Bosons at fillings 1/2, 1 and 6 of the lowest Landau level, with V₀ = 1, V₂ = 0.2 and V₆ = 0.5

Spinless bosons on the infinite plane are confined to the lowest Landau level, with ν particles per flux quantum. A pair with relative angular momentum m costs Vₘ, with V₀ = 1, V₂ = 0.2 and V₆ = 0.5, and all others zero. We bound e, the least energy per particle, in this projected model.

Bounds are rounded outwards: lower ones down, and upper ones (the trial states' energies) up. Gaps and percentages come from the printed numbers.

The guiding centres Rⱼ have a structure factor s = ⟨|Σⱼ exp(ik·Rⱼ)|²⟩/N ≥ 0, averaged over angles and without the mean density's peak. Write x = k² and [f] = ∫s f exp(−x/2) dx. A particle has on average aₘ = 2ν − 2(−1)ᵐ + [Lₘ] ≥ 0 partners of relative angular momentum m, with Laguerre's Lₘ(x). The statistics make aₘ = 0 for odd m. With U = L₀ + 0.2L₂ + 0.5L₆ = 17/10 − (17/5)x + (77/20)x² − (5/3)x³ + (5/16)x⁴ − (1/40)x⁵ + (1/1440)x⁶, e = ½ΣVₘaₘ = 1.7ν − 1.7 + [U]/2. Since s ≥ 0, any W ≤ U has [W] ≤ [U]. A certificate is a W whose moment the constraints bound from below. Interval arithmetic proves each inequality for all x > 0.

ν = 1/2.
W = 0.01L₀ − 0.452L₁ − 0.059L₃ + 0.015L₅ + 0.51L₆ + 0.005L₇ = 0.029 − 2.541x + 7.728x²/2 − 10.466x³/6 + 7.9x⁴/24 − 3.18x⁵/120 + 0.545x⁶/720 − 0.005x⁷/5040 ≤ U

x | 0.5 | 1 | 2 | 3.6 | 7 | 11.1 | 19
U | 0.773 | 0.772 | 1.211 | 0.479 | 6.722 | −10.84 | 1390
W | −0.474 | −0.089 | 0.915 | 0.479 | 6.452 | −10.92 | 1390

So [W] = 2.022 − 0.058ν + 0.01a₀ + 0.51a₆, and e ≥ −0.85 + 0.9965 = 0.1465.

ν = 1.
W = −0.44L₁ − 0.05L₃ + 0.01L₅ + 0.5L₆ = 0.02 − 2.46x + 7.45x²/2 − 10.05x³/6 + 7.55x⁴/24 − 3.01x⁵/120 + 0.5x⁶/720 ≤ U

x | 0.5 | 1 | 2 | 3.8 | 7 | 10 | 13.7
U | 0.773 | 0.772 | 1.211 | 0.363 | 6.722 | 5.478 | −73.12
W | −0.469 | −0.100 | 0.875 | 0.361 | 6.240 | 4.864 | −73.64

So [W] = 1.96 − 0.04ν + 0.5a₆, and e ≥ 0.96.

ν = 6. Use the same certificate.

So [W] = 1.96 − 0.04ν + 0.5a₆, and e ≥ 8.5 + 0.86 = 9.36.

From above, a condensate with one vortex in each cell of area 2π has e = νΣU(G²) exp(−G²/2), over all reciprocal vectors. The triangular lattice's first shells, of six each, have G² = 4π/√3 times 1, 3 and 4, where U = 7.774, 6414 and 84300. The table sums all shells, unrounded, and its rectangular lattice is the best of 93 shapes tried. Laughlin's 1/p state has aₘ = 0 for m < p, so its energy is at most the largest that the constraints then allow.

State | ν = 1/2 | ν = 1 | ν = 6
triangular vortex lattice | 1.958 | 3.92 | 23.50
square vortex lattice | 1.279 | 2.56 | 15.34
rectangular vortex lattice, sides 1 : √3 | 0.924 | 1.85 | 11.09
Laughlin fluid | 2.039 (1/2) | – | –
domains of Laughlin's 1/2 and a vortex lattice | – | 2.27 (lattice at ν = 5/4) | –

Optimized lower bounds follow, first from the pair constraints up to a given m, and last with one group of them left out.

Constraints | ν = 1/2 | ν = 1 | ν = 6 | Time
m ≤ 6 | 0.128 | 0.97 | 9.39 | 0.02 s
m ≤ 7 | 0.149 | 0.99 | 9.43 | 0.03 s
m ≤ 11 | 0.157 | 0.99 | 9.43 | 0.04 s
m ≤ 15 | 0.157 | 0.99 | 9.43 | 0.05 s
m ≤ 19 | 0.158 | 0.99 | 9.43 | 0.07 s
m ≤ 19 without the statistics' zeros | 0 | 0 | 6.41 | –
m ≤ 19 without aₘ ≥ 0 | −1.393 | −0.73 | 5.96 | –

With gaps relative to the best trial energy:
At ν = 1/2, 0.158 ≤ e ≤ 0.924 (83%).
At ν = 1, 0.99 ≤ e ≤ 1.85 (46%).
At ν = 6, 9.43 ≤ e ≤ 11.09 (15%).

The first amplitudes at the relaxations' optima are uncertified, and 0 means under 0.0005.

m | 0 | 2 | 4 | 6
ν = 1/2: aₘ with pair constraints | 0 | 1.58 | 5.18 | 0
in the best trial state | 1.34 | 1.77 | 3.51 | 0.31
ν = 1: aₘ with pair constraints | 1.35 | 3.22 | 9.18 | 0
in the best trial state | 2.68 | 3.54 | 7.02 | 0.62
ν = 6: aₘ with pair constraints | 14.66 | 21.09 | 45.19 | 0
in the best trial state | 16.07 | 21.24 | 42.11 | 3.71